Casimir inequalities for the spin-(½, ½, 3/2) Heisenberg chain of edge-sharing pentagons

Each cell n ∈ ℤ has spins aₙ, bₙ and cₙ of lengths ½, ½ and 3/2 (ħ = 1), and

H = Σₙ [2 (aₙ·bₙ₊₁ + aₙ·bₙ) + bₙ·cₙ + cₙ·aₙ₊₁].

Bound the ground-state energy per cell, e, in exact rationals by adding angular momenta.

Bounds and percentage ranges are rounded outwards (lower ends down, upper ends up), but a fraction's decimal after ≈ is rounded to the nearest. The gap and percentages come from the printed bounds.

Averaged over n, let x = ⟨aₙ·bₙ₊₁⟩, y = ⟨bₙ·cₙ + cₙ·aₙ₊₁⟩/2 and z = ⟨aₙ·bₙ⟩, so that e = 2x + 2y + 2z. A block here is two groups of spins, with one coupling inside each and one between them. The pairs in a group of total length A add up to [A(A + 1) − Σs(s + 1)]/2, and groups of lengths A ≥ B have a scalar product in [−B(A + 1), AB]. A block's lowest level, averaged over its images under the lattice's symmetries, is a linear inequality on the means, and a linear program combines these.

Single bonds give x ≥ −3/4, y ≥ −5/4 and z ≥ −3/4, so e ≥ −3/2 − 5/2 − 3/2 = −11/2 = −5.5.

Blocks of three spins:
- b₂·(a₁ + c₂) ≥ −½×(2 + 1), so x + y ≥ −3/2 (the last optimum had −2).
- a₁·(b₁ + b₂) ≥ −½×(1 + 1), so x + z ≥ −1 (was −3/2).
- b₁·(a₁ + c₁) ≥ −½×(2 + 1), so y + z ≥ −3/2 (was −2).
Then e = (x + y) + (x + z) + (y + z) ≥ −3/2 − 1 − 3/2 = −4. An optimal point is x = −1/2, y = −1, z = −1/2.

Blocks of four spins:
- b₂·(a₁ + a₂ + c₂) ≥ −½×(5/2 + 1), so x + y + z ≥ −7/4 (was −2).
Then e = 2(x + y + z) ≥ −7/2 = −3.5. An optimal point is x = −1/4, y = −5/4, z = −1/4. Such blocks of five or six gain nothing in x, y and z alone.

Bring in the uncoupled p = ⟨aₙ·cₙ + cₙ·bₙ₊₁⟩/2, q = ⟨aₙ·aₙ₊₁ + bₙ·bₙ₊₁⟩/2 and r = ⟨aₙ·cₙ₊₁ + cₙ·bₙ₊₂⟩/2, which must cancel in the end:
- With a₁ + a₂ + c₂ of length ½, 3/2 or 5/2, 5 b₂·(a₁ + a₂ + c₂) + a₁·a₂ + a₁·c₂ + a₂·c₂ is at least −15/4 − 9/4 = −6, −25/4 − 3/4 = −7 or −35/4 + 7/4 = −7, so 5x + 5y + 5z + p + q + r ≥ −7.
- With a₁ + b₂ of length 0 or 1, −2 c₁·(a₁ + b₂) + 3 a₁·b₂ is at least 0 − 9/4 = −9/4 or −3 + 3/4 = −9/4, so 3x − 4p ≥ −9/4.
- With a₁ + c₁ of length 1 or 2, 4 b₁·(a₁ + c₁) + a₁·c₁ is at least −4 − 5/4 = −21/4 or −6 + 3/4 = −21/4, so 4y + 4z + p ≥ −21/4.
- With a₂ + c₂ of length 1 or 2, −4 a₁·(a₂ + c₂) + a₂·c₂ is at least −2 − 5/4 = −13/4 or −4 + 3/4 = −13/4, so p − 4q − 4r ≥ −13/4.
Then e = (13/40)(5x + 5y + 5z + p + q + r) + (1/8)(3x − 4p) + (3/32)(4y + 4z + p) + (13/160)(p − 4q − 4r) ≥ −91/40 − 9/32 − 63/128 − 169/640 = −53/16 = −3.3125. An optimal point is x = −1/4, y = −15/16, z = −15/32, p = 3/8, q = 13/64, r = 45/64.

All two-group blocks of up to six among nine consecutive spins (ordered a₁, b₁, c₁, a₂, …), with 16 unknowns, give e ≥ −3.2692 from 12 inequalities, a separate certificate that is not printed. The uncoupled p, q and r were picked with hindsight, by trying subsets of the means in this program's certificate.

From above, take products of blocks in which two groups at full length are coupled to their least total spin. The projection theorem gives the moments, and a bond between blocks has their product. Periods of 1, 2 and 3 cells were searched.
- Single spins, repeated every three cells: point a₁, c₁, b₂, a₃, b₃ up and b₁, a₂, c₂, c₃ down. Then x = (1/4 − 2×1/4)/3 = −1/12, y = −3/4 and z = (−2×1/4 + 1/4)/3 = −1/12, so e ≤ −11/6 ≈ −1.8333.
- Pairs, repeated every three cells: couple c₁ with b₁ to total spin 1, pointing down, so that ⟨b₁·c₁⟩ = −5/4, ⟨cᶻ₁⟩ = −5/4 and ⟨bᶻ₁⟩ = 1/4; likewise c₂ with a₃, pointing up; likewise c₃ with b₃, pointing down; point a₁, a₂ up and b₂ down. Then x = (−1/4 + 1/8 − 1/16)/3 = −1/16, y = (−3×5/4 − 3×5/8)/6 = −15/16 and z = (1/8 − 1/4 − 1/16)/3 = −1/16, so e ≤ −17/8 = −2.125.
- Up to five spins, repeated every three cells: couple c₁ with b₁ + a₂ (spin 1) to total spin ½, pointing up, so that, for example, ⟨b₁·c₁⟩ = −5/4, ⟨cᶻ₁⟩ = 5/6 and ⟨bᶻ₁⟩ = −1/6; likewise c₂ with b₂ + a₃, pointing down; likewise c₃ with b₃ + a₄, pointing up. Then x = (−2×1/36 + 1/36)/3 = −1/108, y = −5/4 and z = (1/36 − 2×1/36)/3 = −1/108, so e ≤ −137/54 ≈ −2.5370.

Numerically, locally translation-invariant density matrices on 9 spins certify e ≥ −3.103 (2 s for the best cluster tried), and a matrix-product state of bond dimension 32 certifies e ≤ −3.039 (3 s). The gap between the rational bounds −3.2692 (from all two-group blocks) and −137/54 is 0.732, about 24% of |e| ≈ 3.039. By the numerical bounds, the rational lower bound's own error is 22 to 32% of that gap.

The matrix-product state has x = −0.292, y = −1.061, z = −0.167, p = 0.169, q = 0.010 and r = 0.525 (uncertified). Its excess over −53/16 is the sum of each inequality's slack times its multiplier:

inequality | slack | multiplier | product
5x + 5y + 5z + p + q + r ≥ −7 | 0.104 | 13/40 | 0.034
3x − 4p ≥ −9/4 | 0.698 | 1/8 | 0.087
4y + 4z + p ≥ −21/4 | 0.507 | 3/32 | 0.048
p − 4q − 4r ≥ −13/4 | 1.279 | 13/160 | 0.104

These products, from the rounded means, add up to 0.273.

With coupling J on the x and z bonds, e = Jx + 2y + Jz. Leaving out the uncoupled pairs, the inequalities above give:

J | optimal x, y, z | e ≥
0 to 2 | −1/4, −5/4, −1/4 | −5/2 − (1/2)J
2 to 4 | −1/4, −3/4, −3/4 | −3/2 − J